Particular solutions in a convex hexagon

The vertices are A(0, 0), B(2, 0), C(4, 1), D(4, 2), E(3, 3) and F(0, 3), anticlockwise. Enclose the lowest eigenvalues of the continuum −∇² with hard walls.

Bounds are rounded outwards (lower ones down, upper ones up), and the relative error ε is rounded up.

In polar coordinates about a corner, with θ = 0 on the next side and continuous across the polygon, write [ν] = J_ν(1.38r) sin νθ. If ν is a multiple of 180°/angle, this vanishes on both adjacent sides. The sum u of the terms below solves −∇²u = 1.38²u exactly, and is fitted to be small on the walls. Every fit starts from an accurate finite-element estimate of the level.

corner | angle | terms | r, θ at (1.8, 1.6) | value there
A | 90° | −11.5[2] − 1[4] | 2.408, 41.6° | −5.4814
B | 153.43° | 0.85[1.173] + 0.85[2.346] − 7.52[3.519] | 1.612, 70.6° | 1.1757
C | 116.57° | 0.26[1.544] − 6.45[3.088] + 5.02[4.633] | 2.280, 74.7° | 1.5937
D | 135° | 1.86[4/3] − 2.5[8/3] + 5.18[4] | 2.236, 55.3° | −0.2574
E | 135° | 0.89[4/3] + 0.55[8/3] + 3.34[4] | 1.844, 49.4° | 0.4713
F | 90° | 7.19[2] − 1.57[4] | 2.280, 52.1° | 3.4959

side | u at its midpoint, corner by corner | proved bound on its size along the side
AB | 1.8888 − 1.4734 − 1.0390 + 0.6275 = 0.0039 | 0.0088
BC | −1.3513 + 1.6819 + 0.0348 − 0.3665 = −0.0011 | 0.015
CD | 1.3054 − 1.0487 + 0.2163 − 0.4702 = 0.0028 | 0.0068
DE | 2.2753 − 2.1472 − 0.6252 + 0.5023 = 0.0052 | 0.015
EF | −1.2613 + 2.8219 − 2.0115 + 0.4495 = −0.0014 | 0.0084
FA | −1.8826 + 2.3470 − 1.7505 + 1.2908 = 0.0047 | 0.0058

On the disc of radius 1.4 about (1.8, 1.6), the angular mean of u is 0.998 J₀(1.38r), whose square integrates to 0.998²π×1.4²(J₀² + J₁²), with J₀ = 0.263 and J₁ = 0.580 at the rim. So ‖u‖ ≥ 1.57. Then ε = (wall maximum)√area/‖u‖ ≤ 0.015√10.5/1.57 ≤ 0.031, and Moler–Payne puts a level between 1.38²/(1 ± ε), in [1.84, 1.97]. It is λ₁, since finite elements prove λ₂ ≥ 4.02. Longer sums, with the wavenumber refitted, give:

terms | relative error ε | lower | upper | time
24 | 0.00052 | 1.9118 | 1.9139 | 0.1 s
32 | 1.5×10⁻⁵ | 1.912845 | 1.912903 | 0.2 s
40 | 9.5×10⁻⁷ | 1.9128722 | 1.9128760 | 0.2 s

With one corner left out and all 40 terms placed at the others, ε is 0.019 without B (ν = 1.173), 0.012 without E (ν = 4/3), 0.0067 without D (ν = 4/3), 0.0029 without C (ν = 1.544), 4.2×10⁻⁶ without A (ν = 2) and 1.4×10⁻⁶ without F (ν = 2).

Higher levels are enclosed in the same way, and numbered by finite-element bounds on their neighbours.

level | the one before ≤ | the next ≥ | ε, 40 terms | enclosure
2 | 1.92 | 5.41 | 5.1×10⁻⁶ | 4.052516 to 4.052559
3 | 4.06 | 7.20 | 2.4×10⁻⁵ | 5.46954 to 5.46981
4 | 5.47 | 8.09 | 1.8×10⁻⁵ | 7.29681 to 7.29708